22 strictly correlated electrons in a power-law dot with a Gaussian core

In the continuous plane, 22 electrons have a density ρ that is the sum of a part ∝ exp(−r²), holding 3, and a part ∝ (1 + r²/100)⁻⁴, holding 19. Pairs at distance d repel with w = 1/d. V is the least mean repulsion of any plan, a joint distribution of the 22 positions with density ρ.

Bounds on V and on integrals are rounded outwards (lower ones down, upper ones up), and percentages come from the printed numbers unless stated otherwise. The tangent's constant term is rounded down.

For a closed-form bound, project each position stereographically to a unit vector X in three dimensions, with r = 2.9 on the equator. Then 1/d = cc′/|X − X′| for c² = 5.8/(8.41 + r²). By its tangent in |X − X′|² near 1.45², 1/|X − X′| is at least 0.7064 + 0.328 X·X′. The pair sums are squares of Σc and ΣcX less self-terms, and a mean square is at least the squared mean. With ∫ρc ≥ 10.59, ∫ρc² ≤ 6.022 and |∫ρcX| ≥ 0.49, this gives V ≥ ½[0.7064(10.59² − 6.022) + 0.328(0.49² − 6.022)] ≥ 36.5.

Upper bounds. The mean number N(r) within r is 1, 2, … at r = 0.565, 0.865, 1.17, 1.54, 1.98, 2.43, 2.86, 3.27, 3.67, 4.07, 4.47, 4.88, 5.32, 5.78, 6.28, 6.84, 7.49, 8.25, 9.22, 10.6, 12.9. Cut ρ into 2200 thin annuli of equal weight, deal them into 100 equally likely configurations, optimize each one's angles and rotate it at random. Placing electrons at N(r) = t, 1 + t, 2 + t, … for 0 < t < 1 gives V ≤ 42.720, the zigzag t, 2 − t, 2 + t, 4 − t, 4 + t, … gives 42.635, and annealing the deal gives 42.597 (17 s).

Lower bounds. Suppose w ≥ g = u(r) + u(r′) + Σ_{l≤L} K_l(r, r′) cos lθ at all radii and mutual angles θ, where each kernel K_l is positive semidefinite. Summed over all pairs and self-pairs, its term is a sum of squared multipole moments, which average at least those of ρ (zero for l > 0). So V ≥ 21∫ρu + ½∬ρρK₀ − ½Σ∫ρK_l(r, r). A semidefinite program finds g in 22 radial splines, and interval arithmetic checks it everywhere, lowering it slightly where needed. Gaps to the best plan are relative to its repulsion:
L | unknowns | V ≥ | gap | time | g at r = r′ = 4.5
0 | 253 | 31.477 | 26% | 4 s | 0.111
1 | 506 | 38.847 | 8.8% | 7 s | 0.157 + 0.068 cos θ
2 | 759 | 41.196 | 3.3% | 9 s | 0.183 + 0.106 cos θ + 0.034 cos 2θ
3 | 1012 | 42.064 | 1.3% | 13 s | 0.201 + 0.132 cos θ + 0.055 cos 2θ + 0.018 cos 3θ
4 | 1265 | 42.395 | 0.47% | 15 s | 0.213 + 0.150 cos θ + 0.069 cos 2θ + 0.029 cos 3θ + 0.010 cos 4θ
6 | 1771 | 42.552 | 0.11% | 22 s | 0.225 + 0.170 cos θ + 0.085 cos 2θ + 0.043 cos 3θ + 0.019 cos 4θ + 0.007 cos 5θ + 0.002 cos 6θ
8 | 2277 | 42.560 | 0.087% | 40 s | 0.226 + 0.173 cos θ + 0.088 cos 2θ + 0.045 cos 3θ + 0.021 cos 4θ + 0.009 cos 5θ + 0.003 cos 6θ + 0.001 cos 7θ
12 | 3289 | 42.561 | 0.085% | 75 s | 0.226 + 0.173 cos θ + 0.087 cos 2θ + 0.044 cos 3θ + 0.021 cos 4θ + 0.009 cos 5θ + 0.003 cos 6θ + 0.001 cos 7θ
Terms of g under 0.0005 in size are left out.

So 42.561 ≤ V ≤ 42.597. What follows is uncertified. In the best plan, multipole fluctuations account for 5% of the unrounded gap (l = 0), 7% (l = 1), 5% (l = 2), 4% (l = 3), 2% (l = 4) and 2% (l = 6). The rest is any other l, w − g on the plan's pairs, and discretization.

The bound's derivative approximates the Kantorovich potential v = δV/δρ; a trap −v would balance the repulsion. The last three columns are averages over the best plan, for an electron at r and for the count within r:
r | N(r) | ρ | v − v(19) | r² × outward force | distance to nearest neighbour | count's variance
0.24 | 0.20 | 1.1 | 6.60 | 0.04 | 1.1 | 0.2
0.43 | 0.61 | 0.97 | 6.44 | 0.20 | 1.1 | 0.2
1.1 | 2.78 | 0.46 | 5.55 | 1.68 | 1.2 | 0.2
2.1 | 5.27 | 0.16 | 4.40 | 4.13 | 1.7 | 0.3
3.1 | 7.57 | 0.13 | 3.61 | 6.33 | 2.3 | 0.4
4 | 9.83 | 0.10 | 3.07 | 8.79 | 2.7 | 0.6
5 | 12.27 | 0.074 | 2.57 | 11.63 | 3.1 | 0.4
6 | 14.45 | 0.053 | 2.14 | 14.25 | 3.5 | 1.2
7.3 | 16.73 | 0.033 | 1.67 | 17.09 | 4.1 | 0.4
9.3 | 19.07 | 0.015 | 1.13 | 19.48 | 5.3 | 0.6
15 | 21.45 | 0.0016 | 0.298 | 21.18 | 9.3 | 0.3
19 | 21.81 | 0.00040 | 0 | 21.12 | 13 | 0.2

How closely the rounded series for g follow w at r = r′ = 4.5 (rounded and not yet lowered, they can slightly exceed it):
θ | w | L = 1 | L = 2 | L = 4 | L = 12
15° | 0.851 | 0.223 | 0.315 | 0.443 | 0.512
30° | 0.429 | 0.216 | 0.292 | 0.372 | 0.397
45° | 0.290 | 0.205 | 0.258 | 0.289 | 0.291
60° | 0.222 | 0.191 | 0.219 | 0.220 | 0.223
75° | 0.183 | 0.175 | 0.181 | 0.177 | 0.183
90° | 0.157 | 0.157 | 0.149 | 0.154 | 0.157
105° | 0.140 | 0.139 | 0.126 | 0.140 | 0.140
120° | 0.128 | 0.123 | 0.113 | 0.128 | 0.128
150° | 0.115 | 0.098 | 0.108 | 0.113 | 0.115
180° | 0.111 | 0.089 | 0.111 | 0.113 | 0.110

Each program's dual is a relaxed pair distribution. In any plan 22 + 2⟨Σ_{i<j} cos lθ⟩ is a mean square, but these distributions need to keep it nonnegative only for l ≤ L:
l | L = 1 | L = 2 | L = 4 | L = 12 | plan
1 | 0.3 | 0.3 | 0.1 | 0.2 | 0.3
2 | −426 | 1.5 | 1.8 | 1.0 | 1.9
3 | 81 | −396 | 0.5 | 2.6 | 1.7
4 | 445 | 103 | 9 | 9 | 7
5 | −72 | 45 | −239 | 7 | 8
6 | −361 | 376 | 144 | 31 | 44